A Bose mixture of 6 + 8 particles with masses 1 and 5

In the 3D continuum (ħ = 1), 6 bosons A of mass 1 and 8 bosons B of mass 5 attract through −g/r, with g = 1 for AA, 1 for BB and 4 for AB. Bound the lowest energy E at zero total momentum.

Final and intermediate bounds are rounded outwards (lower ones down, upper ones up). Gaps come from the printed bounds.

1. Sharing the kinetic energy. Give like pairs k = (pᵢ − pⱼ)/2, and unlike ones, with i in A, k = xpᵢ − ypⱼ, where x + y = 1. Each k is conjugate to its pair's separation, so if the kinetic energy is Σ ak², H is a sum of hydrogen atoms, each at least −g²/(4a). Let S and S′ be each species' sum of p², and ±Q its total momentum. Then Σ k² is (6S − Q²)/4 over AA, (8S′ − Q²)/4 over BB, and 8x²S + 6y²S′ + 2xyQ² over AB. Matching the kinetic energy fixes the three a. The best x below comes from a scan.
x = 5/6: (1/23)(6S − Q²)/4 + (1/23)(8S′ − Q²)/4 + (9/115)(50S/9 + S′/6 + 5Q²/18) = S/2 + S′/10,
so E ≥ −(15·1²/(1/23) + 28·1²/(1/23) + 48·4²/(9/115))/4 = −32407/12 ≥ −2701.
x = 0.7: (779/6845)(6S − Q²)/4 + (187/6845)(8S′ − Q²)/4 + (115/1369)(3.92S + 0.54S′ + 0.42Q²) = S/2 + S′/10,
so E ≥ −(15·1²/(779/6845) + 28·1²/(187/6845) + 48·4²/(115/1369))/4 ≥ −2575.

2. Local energy. For ψ > 0, E is at least the least Hψ/ψ (Barta). Take a product of e^(−cr) over pairs, with c = μg and μ the reduced mass. Every 1/r cancels, each pair leaves −c²/(2μ), and each angle leaves −w cos θ, with w the product of the corner's two c over its mass. Maximize each triangle's three angles together. With unit vectors eᵢ along the opposite sides, taken round the triangle, Σ wᵢ cos θᵢ = w₁w₂w₃(Σ 1/wᵢ² − |Σ eᵢ/wᵢ|²)/2. Drop the square, unless one 1/w outweighs the other two: then the maximum is on a line, the two larger w less the smallest. Here c = 1/2 for AA, 5/2 for BB and 10/3 for AB, and the pairs leave −15·(1/4) − 28·(5/4) − 48·(20/3) = −1435/4.
20 triangles AAA: w = 1/4, 1/4, 1/4 give at most 3·(1/4)/2 = 0.375
120 triangles AAB: w = 5/3, 5/3, 20/9 give at most ((20/9)·(5/3)/(5/3) + (20/9)·(5/3)/(5/3) + (5/3)·(5/3)/(20/9))/2 ≤ 2.848
168 triangles ABB: w = 100/9, 5/3, 5/3 give at most ((100/9)·(5/3)/(5/3) + (100/9)·(5/3)/(5/3) + (5/3)·(5/3)/(100/9))/2 ≤ 11.24
56 triangles BBB: w = 5/4, 5/4, 5/4 give at most 3·(5/4)/2 = 1.875
So E ≥ −1435/4 − 20·0.375 − 120·2.848 − 168·11.24 − 56·1.875 ≥ −2702.

3. Product states. Any state bounds E from above, by −V²/(4T) after the best dilation, where V is its attraction and T its kinetic energy less the centre of mass's. N particles of mass m add N(1/m − 1/46)⟨p²⟩/2 to T. Clouds from e^(−ar) and e^(−br) have ⟨1/r₁₂⟩ = ab(a² + 3ab + b²)/(a + b)³, which is 5a/8 at a = b. For e^(−ar²/2) and e^(−br²/2) it's 2√(ab/(π(a + b))). T is 135/46 of an A's ⟨p²⟩ plus 82/115 of a B's.
With A in e^(−3r) and B in e^(−5r), T = (135/46)·9 + (82/115)·25 = 2035/46 and V = 15·5·3/8 + 28·5·5/8 + 192·3·5·(3² + 3·3·5 + 5²)/8³ = 560. So E ≤ −560²/(4·(2035/46)) ≤ −1772.
With A in e^(−r²) and B in e^(−5r²/2), T = 1.5·((135/46)·2 + (82/115)·5) = 651/46 and V = (2/√π)(15·√1 + 28·√(5/2) + 192·√(10/7)) ≥ 325.82. So E ≤ −325.82²/(4·(651/46)) ≤ −1875.

Result: −2575 ≤ E ≤ −1875. Relative to the trial state's total binding, 1875, the gaps are 44.1% (shared kinetic energy at x = 5/6), 37.3% (shared kinetic energy at x = 0.7) and 44.1% (local energy). Alone, each species' energy is at least −N²(N − 1)mg²/16 (Hall–Post), or −45/4 − 140 in all, so mixing gains at least 1723.

Second case. 6 bosons A of mass 1 and 8 bosons B of mass 5 attract through −g/r, with g = 1 for AA, 3 for BB and 1 for AB.

1. Sharing the kinetic energy.
x = 5/6: (1/23)(6S − Q²)/4 + (1/23)(8S′ − Q²)/4 + (9/115)(50S/9 + S′/6 + 5Q²/18) = S/2 + S′/10,
so E ≥ −(15·1²/(1/23) + 28·3²/(1/23) + 48·1²/(9/115))/4 = −20263/12 ≥ −1689.
x = 0.86: (5379/186245)(6S − Q²)/4 + (8467/186245)(8S′ − Q²)/4 + (2875/37249)(5.9168S + 0.1176S′ + 0.2408Q²) = S/2 + S′/10,
so E ≥ −(15·1²/(5379/186245) + 28·3²/(8467/186245) + 48·1²/(2875/37249))/4 ≥ −1672.

2. Local energy. Here c = 1/2 for AA, 15/2 for BB and 5/6 for AB, and the pairs leave −15·(1/4) − 28·(45/4) − 48·(5/12) = −1355/4.
20 triangles AAA: w = 1/4, 1/4, 1/4 give at most 3·(1/4)/2 = 0.375
120 triangles AAB: w = 5/12, 5/12, 5/36 give at most 5/12 + 5/12 − 5/36 ≤ 0.6945
168 triangles ABB: w = 25/36, 5/4, 5/4 give at most ((5/4)·(5/4)/(25/36) + (5/4)·(25/36)/(5/4) + (5/4)·(25/36)/(5/4))/2 ≤ 1.820
56 triangles BBB: w = 45/4, 45/4, 45/4 give at most 3·(45/4)/2 ≤ 16.88
So E ≥ −1355/4 − 20·0.375 − 120·0.6945 − 168·1.820 − 56·16.88 ≥ −1681.

3. Product states. T is 135/46 of an A's ⟨p²⟩ plus 82/115 of a B's.
With A in e^(−2r) and B in e^(−9r), T = (135/46)·4 + (82/115)·81 = 7992/115 and V = 15·5·2/8 + 84·5·9/8 + 48·2·9·(2² + 3·2·9 + 9²)/11³ ≥ 581.47. So E ≤ −581.47²/(4·(7992/115)) ≤ −1216.
With A in e^(−r²/2) and B in e^(−10r²), T = 1.5·(135/46 + (82/115)·20) = 2373/92 and V = (2/√π)(15·√(1/2) + 84·√10 + 48·√(20/21)) ≥ 364.55. So E ≤ −364.55²/(4·(2373/92)) ≤ −1288.

Result: −1672 ≤ E ≤ −1288. Relative to the trial state's total binding, 1288, the gaps are 31.1% (shared kinetic energy at x = 5/6), 29.8% (shared kinetic energy at x = 0.86) and 30.5% (local energy). Alone, each species' energy is at least −N²(N − 1)mg²/16 (Hall–Post), or −45/4 − 1260 in all, so mixing gains at least 16.

Third case. 6 bosons A of mass 1 and 8 bosons B of mass 5 attract through −g/r, with g = 2 for AA, 3 for BB and 4 for AB.

1. Sharing the kinetic energy.
x = 5/6: (1/23)(6S − Q²)/4 + (1/23)(8S′ − Q²)/4 + (9/115)(50S/9 + S′/6 + 5Q²/18) = S/2 + S′/10,
so E ≥ −(15·2²/(1/23) + 28·3²/(1/23) + 48·4²/(9/115))/4 = −12742/3 ≥ −4248.
x = 0.8: (111/1805)(6S − Q²)/4 + (73/1805)(8S′ − Q²)/4 + (115/1444)(5.12S + 0.24S′ + 0.32Q²) = S/2 + S′/10,
so E ≥ −(15·2²/(111/1805) + 28·3²/(73/1805) + 48·4²/(115/1444))/4 ≥ −4213.

2. Local energy. Here c = 1 for AA, 15/2 for BB and 10/3 for AB, and the pairs leave −15 − 28·(45/4) − 48·(20/3) = −650.
20 triangles AAA: w = 1, 1, 1 give at most 3·1/2 = 1.5
120 triangles AAB: w = 10/3, 10/3, 20/9 give at most ((10/3)·(10/3)/(20/9) + (10/3)·(20/9)/(10/3) + (10/3)·(20/9)/(10/3))/2 ≤ 4.723
168 triangles ABB: w = 100/9, 5, 5 give at most ((100/9)·5/5 + (100/9)·5/5 + 5·5/(100/9))/2 ≤ 12.24
56 triangles BBB: w = 45/4, 45/4, 45/4 give at most 3·(45/4)/2 ≤ 16.88
So E ≥ −650 − 20·1.5 − 120·4.723 − 168·12.24 − 56·16.88 ≥ −4249.

3. Product states. T is 135/46 of an A's ⟨p²⟩ plus 82/115 of a B's.
With A in e^(−7r) and B in e^(−15r), T = (135/46)·49 + (82/115)·225 = 13995/46 and V = 30·5·7/8 + 84·5·15/8 + 192·7·15·(7² + 3·7·15 + 15²)/22³ ≥ 2033.9. So E ≤ −2033.9²/(4·(13995/46)) ≤ −3399.
With A in e^(−r²/2) and B in e^(−2r²), T = 1.5·(135/46 + (82/115)·4) = 3993/460 and V = (2/√π)(30·√(1/2) + 84·√2 + 192·√0.8) ≥ 351.75. So E ≤ −351.75²/(4·(3993/460)) ≤ −3563.

Result: −4213 ≤ E ≤ −3563. Relative to the trial state's total binding, 3563, the gaps are 19.2% (shared kinetic energy at x = 5/6), 18.2% (shared kinetic energy at x = 0.8) and 19.3% (local energy). Alone, each species' energy is at least −N²(N − 1)mg²/16 (Hall–Post), or −45 − 1260 in all, so mixing gains at least 2258.